Lower bounds from smaller clusters, for Mu₂ (μ⁺ μ⁺ e⁻ e⁻)

Four point charges move in continuous three-dimensional space, with H = Σ pᵢ²/2mᵢ + Σᵢ<ⱼ qᵢqⱼ/rᵢⱼ and ħ = 1. Particles 1 to 4 are μ⁺, μ⁺, e⁻, e⁻, with charges +1, +1, −1, −1 and masses 206.77, 206.77, 1, 1 in electron masses, so that energies are in hartree. Only Coulomb forces act, and nothing decays. E is the bottom of the spectrum, at zero total momentum, with identical particles symmetric in space. Labels such as 13 name groups of particles. Bound E by splitting H.

Bounds are rounded outwards (lower ones down, upper ones up). Gaps, and percentages of them, come from the printed numbers.

If H is split into pieces, E is at least the sum of their ground energies. An attraction −g/r with kinetic energy νk²/2, where the momentum k is conjugate to the separation, has the ground energy −g²/(2ν). An isolated pair has ν = 1/mᵢ + 1/mⱼ:
attracting pairs | g | ν | energy alone
13, 14, 23, 24 | 1 | 1/206.77 + 1 | −0.4976

Drop the repulsions (12, 34) and divide each particle's kinetic energy equally among its attractions. Rounded down, the pairs get ν₁₃ = ν₁₄ = ν₂₃ = ν₂₄ = 0.5024, so E ≥ −½[4 × 1/0.5024] ≥ −3.9809. Tuning the shares was found to gain under 1%.

At zero total momentum p₁ can be eliminated, and any combination Σcₙpₙ with cⱼ − cᵢ = 1 (and c₁ = 0) is conjugate to the separation of i and j. A semidefinite program picks
k₁₃ = 0.067p₂ + p₃ + 0.035p₄, ν₁₃ = 0.536
k₁₄ = 0.067p₂ + 0.035p₃ + p₄, ν₁₄ = 0.536
k₂₃ = −0.067p₂ + 0.933p₃ − 0.032p₄, ν₂₃ = 0.536
k₂₄ = −0.067p₂ − 0.032p₃ + 0.933p₄, ν₂₄ = 0.536
To four decimals, Σνk² is 0.0096p₂² + 1.0038p₃² + 1.0038p₄² + 0.0096p₂·p₃ + 0.0096p₂·p₄ + 0.011p₃·p₄, and twice the kinetic energy is 0.0097p₂² + 1.0048p₃² + 1.0048p₄² + 0.0097p₂·p₃ + 0.0097p₂·p₄ + 0.0097p₃·p₄. Unrounded, the latter minus the former is positive semidefinite. So E ≥ −½[4 × 1/0.536] ≥ −3.7314.

A triple can also keep part of a repulsion. Each takes a positive part of the kinetic form, which fixes its three ν (rounded here, with their shares of the isolated values; the rest of each is spent in triples that lack that pair). Its energy is at least inf (hφ)/φ for its Hamiltonian h and any φ > 0 (Barta). Here log φ is a polynomial of 255 terms in compactified distances, and Bernstein expansions verify the infimum. With optimized shares:
134 (and likewise 234): potential −0.46/r₁₃ − 0.46/r₁₄ + 0.5/r₃₄, with ν₁₃ = 0.2757 (27%), ν₁₄ = 0.2757 (27%), ν₃₄ = 0.4499 (22%). Its pair 13 alone would have −0.3838, and the triple is above −0.38801.
123 (and likewise 124): potential −0.54/r₁₃ − 0.54/r₂₃ + 0.5/r₁₂, with ν₁₃ = 0.5037 (50%), ν₂₃ = 0.5037 (50%), ν₁₂ < 0.0001. Its pair 13 alone would have −0.2895, and the triple is above −0.37368.
So E ≥ −2 × 0.38801 − 2 × 0.37368 ≥ −1.5234.

Alternatively, keep all six forces. At each distance R of its nuclei, a hydrogen molecule's electrons lie above the clamped curve W(R), which includes 1/R and is bounded below separately. Let −ε(s) be the resulting lower bound on the nuclear motion sk²/2 + W, so that ε(0) = 1.1746. Let 3 and 4 play the molecule's electrons, with an inverse mass of at least a = 1, and keep only the relative motion of 1 and 2, whose inverse masses, rounded down, add up to ν = 0.009672. Scaling gives s = ν/a ≥ 0.0096, and E ≥ −ε/a = −1.1459/1 ≥ −1.1459.

From above, 200 correlated Gaussians give E ≤ −1.1410, in ball arithmetic. Relative to that energy:
pieces | E ≥ | gap | seconds
pairs, equal shares | −3.9809 | 249% | –
pairs, mixed momenta | −3.7314 | 227% | 0.03
triples | −1.5234 | 34% | 56
one hydrogen molecule | −1.1459 | 0.43% | –
Thus −1.1459 ≤ E ≤ −1.1410, from the row for one hydrogen molecule. Triples close 85% of the gap that pairs leave.

The rest is uncertified. The triples' own trial energies add up to −1.5001, so up to about 6.1% of their gap comes from bounding them, and the rest from the splitting. In the Gaussian state the repulsion is 0.671 (12) and 0.563 (34), or 48% of the pairs' gap of 2.5904. Each triple's mean in that state exceeds its bound. The last column is the loss, relative to |E|, of the best splitting without that triple and its copies.
triple | mean | excess, over all copies | loss without it
134 (×2) | −0.23796 | 0.30010 | 30%
123 (×2) | −0.33254 | 0.08228 | 105%

The relaxations' optimal ⟨1/r⟩, beside the Gaussian state's:
pairs | coupling | pairs' optimum | triples' optimum | Gaussians
12 | +1 | dropped | 0.55 | 0.671
13, 14, 23, 24 | −1 | 1.87 | 0.93 | 0.879
34 | +1 | dropped | 0.18 | 0.563